Two-photon Rabi model with a Stark term: lowest level of a sector

A doublet (σz = ±1, σ₊ = σ₋† = |↑⟩⟨↓|) couples to an untruncated oscillator a. In units of a's quantum,
H = a†a + 1.5σz − 0.5σz a†a + 0.4(a² + a†²)(σ₊ + σ₋).
Enclose the lowest energy E among the states that H connects to |0,↑⟩ (no quanta).

Bounds are rounded outwards (lower ones down, upper ones up). Gaps, misses and percentage errors come from the printed numbers.

a²σ₋ annihilates |0,↑⟩, and a†²σ₋ and a†²σ₊ alternately generate |0,↑⟩, |2,↓⟩, |4,↑⟩, |6,↓⟩, |8,↑⟩, …. In this chain d(n) = ⟨n|H|n⟩ and β(n) = ⟨n−1|H|n⟩², counting sites from 0.
|4j,↑⟩: d(2j) = 4j + 1.5 − 0.5(4j) = 2j + 1.5, β(2j) = 0.16(4j)(4j−1).
|4j+2,↓⟩: d(2j+1) = (4j+2) − 1.5 + 0.5(4j+2) = 6j + 1.5, β(2j+1) = 0.16(4j+2)(4j+1).
Thus d = 1.5, 1.5, 3.5, 7.5, 5.5, 13.5, 7.5, 19.5, … and β = 0, 0.32, 1.92, 4.8, 8.96, 14.4, 21.12, 29.12, ….

For any weight q > 0, a link can lower the energy by at most qψ(n)² + (β/q)ψ(n−1)², by a completed square. So H ≥ diag R, with R(n) = d(n) − q(n) − β(n+1)/q(n+1) and q(0) = 0. The weights q(2j) = 0.25(4j) and q(2j+1) = 0.64(4j+2) give
R(2j) = 2j + 1.5 − 0.25(4j) − 0.25(4j+1) = 1.25,
R(2j+1) = 6j + 1.5 − 0.64(4j+2) − 0.64(4j+3) = 0.88j − 1.7.
So R = 1.25, −1.7, 1.25, −0.82, 1.25, … and E ≥ R(1) = −1.7.

Now keep sites 0 to 17 exact. For the tail, q(2j) = 0.2(4j) and q(2j+1) = 0.625(4j+2) give
R(2j) = 2j + 1.5 − 0.2(4j) − 0.256(4j+1) = 0.176j + 1.244,
R(2j+1) = 6j + 1.5 − 0.625(4j+2) − 0.8(4j+3) = 0.3j − 2.15.
Beyond site 17, R(n) ≥ R(19) = 0.55 ≥ x = 0.328, so there the pivots of H − x, eliminated inwards by p(n) = d(n) − x − β(n+1)/p(n+1), are at least q(n). From q(18) = 7.2, rounding down:
p(17): 49.172 − 201.6/7.2 → 21.172
p(16): 17.172 − 179.52/21.172 → 8.692
p(15): 43.172 − 158.72/8.692 → 24.911
p(14): 15.172 − 139.2/24.911 → 9.584
p(13): 37.172 − 120.96/9.584 → 24.55
p(12): 13.172 − 104/24.55 → 8.935
p(11): 31.172 − 88.32/8.935 → 21.287
p(10): 11.172 − 73.92/21.287 → 7.699
p(9): 25.172 − 60.8/7.699 → 17.274
p(8): 9.172 − 48.96/17.274 → 6.337
p(7): 19.172 − 38.4/6.337 → 13.112
p(6): 7.172 − 29.12/13.112 → 4.951
p(5): 13.172 − 21.12/4.951 → 8.906
p(4): 5.172 − 14.4/8.906 → 3.555
p(3): 7.172 − 8.96/3.555 → 4.651
p(2): 3.172 − 4.8/4.651 → 2.139
p(1): 1.172 − 1.92/2.139 → 0.274
p(0): 1.172 − 0.32/0.274 → 0.004
All are positive, so E ≥ 0.328. The state ψ = (48, −100, 65, −31, 26, −11, 10, −4, 4, −2, 2, −1, 1) has Σψ² = 18429 and Σdψ² = 3456 + 15000 + 14787.5 + 7207.5 + 3718 + 1633.5 + 750 + 312 + 152 + 102 + 46 + 31.5 + 13.5 = 47209.5, and the links subtract 2(Σ|ψ(n−1)ψ(n)|√β(n)) ≥ 41137, so ⟨H⟩ ≤ (47209.5 − 41137)/18429 ≤ 0.33.

The coupling lowers the level by S = d(0) − E ≈ 1.17. Each row is a separate certificate, whose pivots keep more digits than the worked ones.
last site kept | lower (pivots) | upper (chain cut there) | gap/S | time
1 | −1.85 (tail) | 0.94 | 2.4 | 2 ms
4 | −1.55 (tail) | 0.37 | 1.6 | 3 ms
8 | −0.95 (tail) | 0.34 | 1.1 | 3 ms
12 | −0.35 (tail) | 0.33 | 0.58 | 3 ms
17 | 0.3289905 | 0.3289965 | 5.1e-6 | 4 ms
22 | 0.328995360 | 0.328995418 | 5.0e-8 | 4 ms
(tail): set by the least R further out.

The bound −1.7 misses by 173% of S, of which 61% is ⟨R⟩ − R(1) and 39% the dropped squares. Uncertified, ⟨a†a⟩ ≈ 2.76 and ⟨σz⟩ ≈ −0.204.

Site 0 has the same d as a neighbour, so nondegenerate perturbation theory about it doesn't exist. Without the even links (rotating-wave approximation) the lowest level is in the pair |0,↑⟩, |2,↓⟩, at 1.5 − √(0² + 0.32) ≈ 0.9343, which is too high by 52% of S.